A spin glass with local fields on the square lattice, repeating every 36 sites

The infinite square lattice consists of the integer points (x, y), with metric R² = x² + y². Spins σ = ±1 have H = −Σ J σσ′ − Σ η σ, with bonds on the pairs at R² = 1. The couplings have periods (6,0) and (0,6). Counting x from 0 along each row, the rows y = 0 to 5 of a cell are abcdef, ghijkl, mnopqr, stuvwx, yzABCD, FGKLMN. Two letters name a bond, which may cross into the next cell. Unless listed, J = 1 and η = 0.

Sample 1: J = −1 on ag, dj, ek, kl, qw, KL; η = −1 on h, i, l, m, p; η = 1 on f, r, v, z, K; η = −2 on a, c, j, N; η = 2 on b, e.
Sample 2: J = −1 on aF, bG, cK, hn, jk, sx, xD, GK; η = −1 on a, k, x, N; η = 1 on d, i, w, y, A, M; η = 2 on l, v, B.
Sample 3: J = −1 on bc, no, pv, sx, vB, wx, wC, BC, CD, MN; η = −1 on h, i, k, n, x, y, K; η = 1 on j, z, C; η = −2 on s, G; η = 2 on f, t, w, B, F.
Sample 4: J = −1 on ab, bc, gh, ij, kq, sy, yF, DN, FG; η = −1 on g, k, N; η = 1 on f, h, i, p, s, t, y, z, F; η = −2 on m, G, M; η = 2 on v, w, C.

Bound each sample's ground-state energy per cell, E₀, over all configurations of the infinite lattice.

Per cell, E = −S + 2W, where S is the sum of the strengths |J| and |η|, and W is that sum over the broken (positive) terms. A loop with a negative product of J, or a path [a…b] with a negative product of J and its two end fields, must break one of these terms. If such loops and paths are weighted so that those through each term add to at most its strength, their total weight is at most W. Those tried here repeat no letter, paths have at most 6 terms, and loops must close in the infinite lattice.

Sample 1 has S = 94. Its shortest candidates have 3 terms ([ab], [af], [bc], [bh], [cK], [fN], [fl], [lr], [mr], [pv]), and the best weights give W ≥ 6. Breaking cK, pv, b, f, r in every cell (a single letter is a field) would pay for these, but gives abhg no break. Allowing up to 4, 5, 6 terms (34, 109, 297 candidates) gives 13, 14, 15.
The certificate puts weight 1 on [ab], [bc], [cK], [fl], [mr], [pv], cdji, klrq, ABLK, [hntz], aghbGF, opqwvu, [afekj], [eMCDN], [edLMN]. So E₀ ≥ −94 + 2·15 = −64.
Setting σ = +1 only on d, e, L, M breaks ag, cd, ef, kl, qw, BL, CM, MN, b, f, r, v, z, K, so W = 15 and E₀ = −64. The shortest loops and paths proved 40% of W.

Sample 2 has S = 88. Its shortest candidates have 3 terms ([MN], [kl], [wx]), and the best weights give W ≥ 3. Breaking kl, wx, MN in every cell would pay for these, but gives afNF no break. Allowing up to 4, 5, 6, 8 terms (25, 56, 184, 318 candidates) gives 10, 10, 21/2, 11.
The certificate puts weight 1 on [kl], [wx], [MN], cdLK, hion, jkqp, mrxs, zAKG, [abci], afeMCDyF, bhglfNFG. So E₀ ≥ −88 + 2·11 = −66.
Setting σ = −1 only on x, K breaks aF, bG, hn, jk, rx, wx, AK, KL, a, k, N, so W = 11 and E₀ = −66. The shortest loops and paths proved 27% of W.

Sample 3 has S = 96. Its shortest candidates have 3 terms ([BC], [FG], [ij], [jk], [nt], [st], [sx], [wC], [yF], [yz], [zG]), and the best weights give W ≥ 8. Breaking nt, st, sx, zG, FG, j, y, C in every cell would pay for these, but gives bcih no break. Allowing up to 4, 5 terms (47, 123 candidates) gives 17, 18.
The certificate puts weight 1 on [ij], [nt], [st], [sx], [wC], [yF], [zG], [FG], bcKG, efNM, hion, opvu, qrxw, BCML, [flk], [wvB], [BAK], [fabh]. So E₀ ≥ −96 + 2·18 = −60.
Setting σ = +1 only on v, w, C, M breaks bc, eM, no, qw, sx, uv, wC, LM, f, j, t, z, B, F, so W = 18 and E₀ = −60. The shortest loops and paths proved 44% of W.

Sample 4 has S = 96. Its shortest candidates have 3 terms ([CM], [FN], [fN], [ms], [sy], [yF], [zG]), and the best weights give W ≥ 5. Breaking yF, zG, CM, s, N in every cell would pay for these, but gives bcih no break. Allowing up to 4, 5, 6, 8 terms (42, 112, 353, 467 candidates) gives 12, 14, 14, 15.
The certificate puts weight 1 on [fN], [ms], [CM], bcKG, cdji, ghnm, klrq, sxDy, [gaF], [kjp], [tzG], [yFG], [mrxw], [zAKLM], deMNDCBL. So E₀ ≥ −96 + 2·15 = −66.
Setting σ = −1 only on a, c, d, e, f, g, j, k, l, m, F, G, K, L, M, N breaks bG, ci, jp, lr, mn, mr, ms, sy, zG, AK, BL, CM, FG, f, F, so W = 15 and E₀ = −66. The shortest loops and paths proved 33% of W.

All this took 0.4 s, with the cell's loops and paths already listed.